A Delsarte–Yudin test of orthogonal simplices with 2, 3, 4 and 4 vertices as a ground state of −r on S⁸

N = 13 classical particles lie on the unit sphere in ℝ⁹, and r is the chord between two. The energy E sums −r over all 78 pairs, and E₀ is its minimum. The candidate is the vertices of regular simplices of 2, 3, 4 and 4 points, centred at 0 in mutually orthogonal subspaces.

Bounds are rounded outwards (lower ones down, upper ones up). Unlike other decimals, differences from a bound (also as percentages) use its printed value.

The simplices contain 1 pair with inner product −1, 3 pairs with inner product −1/2 and 12 pairs with inner product −1/3, and the other 62 pairs are orthogonal.

With t = x·y = 1 − r²/2, a pair has f(t) = −(2 − 2t)^(1/2). The zonal polynomials of S⁸ are P₁ = t, P₂ = (9t² − 1)/8, P₃ = (11t³ − 3t)/8, … Decimals are calculated from unrounded values, and then rounded.
t | partners n (mean) | f | P₂ | P₃
−1 | 2/13 | −2 | 1 | −1
−1/2 | 6/13 | −1.73205081 | 5/32 | 1/64
−1/3 | 24/13 | −1.63299316 | 0 | 2/27
0 | 124/13 | −1.41421356 | −1/8 | 0
So E/N = ½ Σ n f = −8.8056393. The candidate's structure factors S_k = 1 + Σ n P_k are S₁ = 0, S₂ = 7/208, S₃ = 3707/3744, so it's a 1-design. Any configuration's S_k are sums of squares, and for h = Σ c_k P_k,
2E/N = 13c₀ − h(1) + Σ n (f − h) + Σ_(k≥1) c_k S_k.
A bound needs h ≤ f and c₁, c₂, … ≥ 0.

Interpolating f at its own −1, −1/2, −1/2, −1/3, −1/3, 0, 0 gives Newton coefficients −2, 0.535898385, 0.0829037687, 0.0286047928, 0.0127644523, 0.00796557144, 0.00551494264, and h = −1.39303927 + 0.733226254 P₁ + 0.17821266 P₂ + 0.0743026123 P₃ + 0.030059753 P₄ + 0.00930136826 P₅ + 0.00159708746 P₆. It proves E₀/N ≥ −8.87159, and misses the candidate by (c₂S₂ + c₃S₃ + c₄S₄ + c₅S₅ + c₆S₆)/2 ≈ 0.066.

In an ideal 2-design, the 12 partners would have Σt = −1, Σt² = 4/9. Radau quadrature puts them at −1 and the root of 99t + 5, with weights 0.41, 11.59. The divided differences of f at −1, −5/99, −5/99 are
order 0: −2, −1.44948615, −1.44948615
order 1: 0.579796501, 0.689899658
order 2: 0.115959708
Newton's products expand as
t + 1 = 1 + P₁
(t + 1)(t + 5/99) = 16/99 + (104/99) P₁ + (8/9) P₂
So h = −1.40146254 + 0.70161276 P₁ + 0.103075296 P₂. The slack f − h = (t + 1)(t + 5/99)² f⁽³⁾(ξ)/6 is nonnegative, like every derivative of f. Hence E₀/N ≥ (13c₀ − h(1))/2 ≈ (13 × (−1.40146254) − (−0.59677448))/2, and
−8.81112 ≤ E₀/N ≤ −8.80563.

These bounds differ by 0.00549, which is 1.2% of the 0.451 saved over random positions. Of the slack, 17.3% comes from t = −1/2, 39.4% from t = −1/3, 11.6% from t = 0 and 31.7% from S₂. The candidate is not a ground state: numerical descent reaches a verified E/N ≤ −8.80629, which is below the candidate's E/N by 0.000651, or 12% of the gap. So −8.81112 ≤ E₀/N ≤ −8.80629.

Lower degrees give −8.832 (degree 1, contacts at −0.083).